Bounds on the pair-binding energy of a 12-site piece of the triangular lattice in the attractive Hubbard model

The sites, with one orbital each, lie on a triangular grid:

 1   2   3
   4   5   6   7
 8           9  10  11
                  12

The 18 nearest-neighbour bonds are 1–2–3, 4–5–6–7, 9–10–11–12, 1–4, 2–4, 2–5, 3–5, 3–6, 4–8, 6–9, 7–9, 7–10 and 10–12. The Hamiltonian is H = −t Σ hᵢⱼ + U Σ nᵢ↑nᵢ↓, where hᵢⱼ = Σσ (c†ᵢσ cⱼσ + h.c.) hops along a bond. Here t = −1 and U = −1, so energies are in units of |t|.

E(N) is the lowest energy of this finite lattice model with N electrons and any spin. We bound Δ = E(12) + E(10) − 2E(11).

Bounds are rounded outwards (lower ones down, upper ones up). Differences and percentages come from the printed numbers.

The one-electron levels are −2.1563, −1.8414, −1.5173, −1 (twice), −0.7321, −0.7201, 0.2680, 0.9122, 1.6731, 2.7321 and 3.3817, so 11 free electrons leave an open shell, with one in the orbital at −0.7321. Site by site, the frontier orbital is (0.50, −0.18, 0.25, −0.18, −0.43, 0.43, −0.07, 0.25, −0.07, −0.32, 0.18, 0.18) at −0.7321.

energy | N = 10 | N = 11 | N = 12 | second difference
free electrons | −15.0300 | −15.7621 | −16.4942 | 0.0000
least interaction energy | −5 | −5 | −6 | −1
best determinant found (upper bounds) | −17.451 | −18.547 | −19.845 | −0.202
Lanczos vector (upper bounds) | −17.622 | −18.690 | −20.002 | −0.244

The Lanczos vectors have spins 0, 1/2 and 0. To prove Δ < 0, a lower bound on E(11) must exceed the mean of its neighbours' upper bounds, −18.812. For each N we minimize ⟨H⟩ over moments for which ⟨A†B⟩ is a positive semidefinite matrix and ⟨A†(Σnᵢ − N)⟩ = 0, averaging over the four permutations of the sites that preserve H, and verify the dual solution in interval arithmetic. For N = 11 every multiplet has a member with total Sᶻ = ½, so that is fixed too. Rung 0 draws A and B from 1, cᵢσ, nᵢ, nᵢ↑nᵢ↓, cᵢ↑cᵢ↓ and the spins Sᵢ, and each later rung adds a family, all together with adjoints, spin-rotated images and i ↔ j.

rung | added | most moments | seconds | E(10) ≥ | E(11) ≥ | E(12) ≥ | Δ ≥ | Δ ≤
0 | – | 635 | 0.5 | −20.030 | −20.762 | −22.494 | −5.144 | 3.900
1 | nᵢ↓cᵢ↑ on the 12 sites | 913 | 0.8 | −17.969 | −19.106 | −20.406 | −0.995 | 0.588
2 | c†ⱼ↓cᵢ↑cᵢ↓ on the 18 bonds | 2486 | 9.3 | −17.869 | −18.998 | −20.328 | −0.817 | 0.372

No rung decides the sign of Δ, which the trial states put at −0.244. The last brackets on the three energies are 0.247, 0.308 and 0.326 wide, which makes that on Δ 1.189 wide, or 487% of the trial states' |Δ|.

Rung 2 gives these bounds when it is told less about the sector. With only the mean number fixed, it admits an equal mixture of 10 and 12 electrons, so no list of operators could prove Δ < 0.

rung 2 with | E(10) ≥ | E(11) ≥ | E(12) ≥ | Δ ≥ | Δ ≤
no condition on Sᶻ | −17.869 | −19.132 | −20.328 | −0.817 | 0.640
only ⟨Σnᵢ⟩ = N | −17.869 | −19.132 | −20.328 | −0.817 | 0.640

These are some of the last rung's uncertified moments, with the symmetry-averaged trial states' in brackets.

moment | N = 10 | N = 11 | N = 12
⟨n₁⟩ | 0.476 (0.369) | 0.584 (0.554) | 0.683 (0.770)
⟨n₂⟩ | 1.002 (0.964) | 1.064 (1.117) | 1.131 (1.230)
⟨n₃⟩ | 0.597 (0.493) | 0.789 (0.526) | 0.886 (0.585)
⟨n₄⟩ | 0.969 (0.967) | 0.992 (0.969) | 1.039 (0.988)
⟨n₅⟩ | 0.740 (0.651) | 0.915 (0.633) | 0.998 (0.696)
⟨n₆⟩ | 0.740 (0.589) | 0.884 (0.925) | 0.990 (1.216)
⟨n₇⟩ | 1.171 (1.278) | 1.175 (1.289) | 1.240 (1.284)
Σ⟨nᵢ↑nᵢ↓⟩ | 3.185 (2.796) | 3.554 (3.111) | 4.053 (3.709)

Around other electron numbers, rung 2 gives:

N | E(N) ≥ | E(N) ≤ | Δ ≥ | trial Δ | Δ ≤
7 | −13.519 | −13.316 | – | – | –
8 | −15.165 | −14.960 | 0.041 | 0.577 | 0.987
9 | −16.360 | −16.027 | −0.980 | −0.528 | 0.138
10 | −17.869 | −17.622 | −0.114 | 0.527 | 1.021
11 | −18.998 | −18.690 | −0.817 | −0.244 | 0.372
12 | −20.328 | −20.002 | −0.182 | 0.304 | 0.956
13 | −21.188 | −21.010 | −0.695 | −0.282 | 0.074
14 | −22.387 | −22.300 | 0.888 | 1.149 | 1.323
15 | −22.524 | −22.441 | – | – | –